Whole electrons as constraints: the cyano radical (CN) as its bond stretches, (9e, 8o)

The bond length is set to r = 1.17, 2.3, 2.9 and 3.7 Å. At each point H is the Coulomb Hamiltonian of 9 electrons in the 8 active orbitals of a ²B₁ CASSCF/cc-pVTZ solution, with 2 inner orbitals (2 a₁) kept full. The orbitals are instead those of ²A₁ at 1.17 Å. This finite model is defined by its integrals in double precision, and its lower bounds say nothing about the continuum.

The active orbitals are rotated to diagonalize their Löwdin population on one side of the bond, A (C), assigned to A if that exceeds ½, and made natural within each side. At 3.7 Å, A has orbitals 1, 2, 3 and 4 of these (C2v labels):
1 (a₁): C 2sσ
2 (b₂): C 2pπ
3 (a₁): C 2pσ
4 (b₁): C 2pπ
5 (a₁): N 2sσ
6 (a₁): N 2pσ
7 (b₂): N 2pπ
8 (b₁): N 2pπ

E(r) is H's lowest doublet eigenvalue, in millihartree (mEh) from −92.369 hartree, and the stretching energy is E(3.7 Å) − E(1.17 Å). Do the density-matrix lower bounds share out fractions of an electron, and what does it buy to forbid that?

Energy bounds are rounded outwards (lower ones down, upper ones up). The gaps and percentages that follow come from the printed numbers.

⟨H⟩ is linear in the one- and two-electron density matrices (the moments), so its minimum under conditions that every state obeys is a lower bound, here certified in interval arithmetic. The minimizing moments are called the optimum. With annihilators a, occupations n = a†a and their total N, ⟨B†B⟩ ≥ 0 for any linear combination B of monomials aa (D), a†a† (Q) or a†a (G). For aaa (T1) or a†aa (T2), the three-electron terms cancel in ⟨B†B + BB†⟩ ≥ 0. With S_z = S = 1/2, the sum rules are ⟨X(N↑ − 5)⟩ = ⟨X(N↓ − 4)⟩ = ⟨XS₊⟩ = 0 for X = 1 or a†a.

A count K, meaning a sum of occupations with integer coefficients, has integer eigenvalues, so ⟨(K − j)(K − j − 1)⟩ ≥ 0 for every whole j. This cut is linear in the moments. It says that if ⟨K⟩ has the fractional part f, then K's variance is at least f(1 − f), where G only asks for 0.

Full CI gives a numerically exact trial state Ψ, and a stretching energy of 265.878 mEh. Each lower bound below is followed by its gap to the trial energy, as a share of that. N_A counts the active electrons on A, and is listed by its mean and variance (rounded and uncertified).
r | E ≤ | N_A in Ψ | E ≥ by DQG | its N_A | E ≥ by DQG+T1+T2 | its N_A
1.17 Å | −0.236 | 3.915, 0.818 | −21.4 (8.0%) | 3.931, 0.760 | −1.499 (0.48%) | 3.916, 0.810
2.3 Å | 256.318 | 3.961, 0.138 | 233.1 (8.7%) | 3.944, 0.136 | 254.495 (0.69%) | 3.954, 0.138
2.9 Å | 264.935 | 3.995, 0.022 | 252.03 (4.9%) | 3.988, 0.027 | 264.711 (0.084%) | 3.994, 0.023
3.7 Å | 265.642 | 4.000, 0.002 | 255.39 (3.9%) | 3.999, 0.003 | 265.625 (0.0064%) | 4.000, 0.002
At 3.7 Å neither optimum clearly breaks the cut for N_A, but other counts can still be too sharp.

At 3.7 Å, Ψ has the leading weights |21102111⟩ 0.975, |01122111⟩ 0.023, |21002211⟩ 0.00098, |21202011⟩ 0.00073 (digits are occupations), and the mean occupations 1.95, 1.00, 1.00, 0.05, 2.00, 1.00, 1.00, 1.00. The DQG optimum has 1.89, 0.99, 0.99, 0.12, 2.00, 1.00, 1.00, 1.00. A search over coefficients 0 and ±1 now adds, at first one at a time, cuts that are violated by over 0.001 (n with no arrow counts both spins). Each line describes the optimum under the cuts above it, only the first few are shown, and a sum marked ≈ was taken before rounding. From DQG, each line's cut is the best of up to six tried.

From DQG, where E ≥ 255.39:
K = n₁↓ + n₃↑ + n₄↓ + n₇↑ + n₈↑ − n₂↓ has the mean 2.266 and the variance 0.116, below 0.266×0.734 = 0.195 (in Ψ, 2.224 and 0.174). Imposing ⟨(K − 2)(K − 3)⟩ ≥ 0 gains next to nothing.
K = n₁↓ + n₂↑ − n₁↑ has the mean 0.371 and the variance 0.200, below 0.371×0.629 = 0.233 (in Ψ, 0.333 and 0.222). Imposing ⟨K(K − 1)⟩ ≥ 0 gives E ≥ 255.52, with 1.3% of the gap closed so far.
K = n₁↑ + n₂ − n₁↓ − n₃↑ has the mean 0.635 and the variance 0.182, below 0.635×0.365 = 0.232 (in Ψ, 0.666 and 0.223). Imposing ⟨K(K − 1)⟩ ≥ 0 gives E ≥ 255.58, with 1.9% of the gap closed so far.

At 2.3 Å, the orbitals are 1 [C 2sσ, a₁], 2 [C 2pπ, b₂], 3 [C 2pσ, a₁], 4 [C 2pπ, b₁], 5 [N 2sσ, a₁], 6 [N 2pσ, a₁], 7 [N 2pπ, b₂] and 8 [N 2pπ, b₁], with the first 4 on A. Ψ has the leading weights |21102111⟩ 0.825, |21002211⟩ 0.072, |21202011⟩ 0.037, |01122111⟩ 0.020, and the mean occupations 1.94, 1.00, 0.96, 0.06, 1.99, 1.04, 1.01, 0.99. The DQG optimum has 1.86, 0.95, 0.89, 0.25, 1.99, 1.06, 1.01, 1.00.

From DQG, where E ≥ 233.1:
K = n₁↓ + n₃ + n₅↓ + n₆ has the mean 0.927 + 0.889 + 0.993 + 1.056 ≈ 3.865 and, from its terms' variances and covariances, the variance 0.068 + 0.205 + 0.007 + 0.168 + 2(−0.019 + 0.002 − 0.008 − 0.003 − 0.163 − 0.004) ≈ 0.059, below 0.865×0.135 = 0.117 (in Ψ, 3.977 and 0.034). Imposing ⟨(K − 3)(K − 4)⟩ ≥ 0 gives E ≥ 233.5, with 1.7% of the gap closed.
K = n₁↑ + n₂ + n₅↓ + n₇ has the mean 3.890 and the variance 0.050, below 0.890×0.110 = 0.098 (in Ψ, 3.971 and 0.030). Imposing ⟨(K − 3)(K − 4)⟩ ≥ 0 gives E ≥ 233.7, with 2.6% of the gap closed so far.
K = n₁↓ + n₇↓ − n₁↑ has the mean 0.258 and the variance 0.161, below 0.258×0.742 = 0.191 (in Ψ, 0.218 and 0.177). Imposing ⟨K(K − 1)⟩ ≥ 0 gives E ≥ 233.8, with 3.0% of the gap closed so far.
K = n₁↓ + n₈↓ − n₁↑ has the mean 0.208 and the variance 0.137, below 0.208×0.792 = 0.165 (in Ψ, 0.165 and 0.145). Imposing ⟨K(K − 1)⟩ ≥ 0 gains next to nothing.
K = n₁↑ + n₄↑ + n₈↑ − n₇↓ has the mean 1.599 and the variance 0.216, below 0.599×0.401 = 0.240 (in Ψ, 1.613 and 0.285). Imposing ⟨(K − 1)(K − 2)⟩ ≥ 0 gives E ≥ 233.9, with 3.4% of the gap closed so far.

From DQG+T1+T2, where E ≥ 254.495:
K = n₁↓ + n₂ + n₅↓ + n₇ has the mean 3.9604 and the variance 0.0365, below 0.9604×0.0396 = 0.0380 (in Ψ, 3.9692 and 0.0316). Imposing ⟨(K − 3)(K − 4)⟩ ≥ 0 gives E ≥ 254.499, with 0.2% of the gap closed.

The lower bounds after up to 111 such cuts each (at most 12 a round), with the share of each gap that the cut for N_A alone closes, and that all of them close (– if the search found none violated by over 0.001 at the start, or there was no gap):
r | DQG and cuts | N_A alone | all cuts | DQG+T1+T2 and cuts | N_A alone | all cuts
1.17 Å | −21.3 (7.9%) | – | 0.5% | −1.499 (0.48%) | – | –
2.3 Å | 233.9 (8.4%) | – | 3.4% | 254.499 (0.68%) | – | 0.2%
2.9 Å | 252.46 (4.7%) | – | 3.3% | 264.711 (0.084%) | – | –
3.7 Å | 255.76 (3.7%) | – | 3.6% | 265.625 (0.0064%) | – | –

At 3.7 Å, DQG with cuts (47 s, the whole search included) is still looser than DQG+T1+T2 without (14 s). In this orbital space the stretching energy is at least 255.39 − (−0.236) = 255.626 mEh by DQG, and at least 265.625 − (−0.236) = 265.861 by DQG+T1+T2.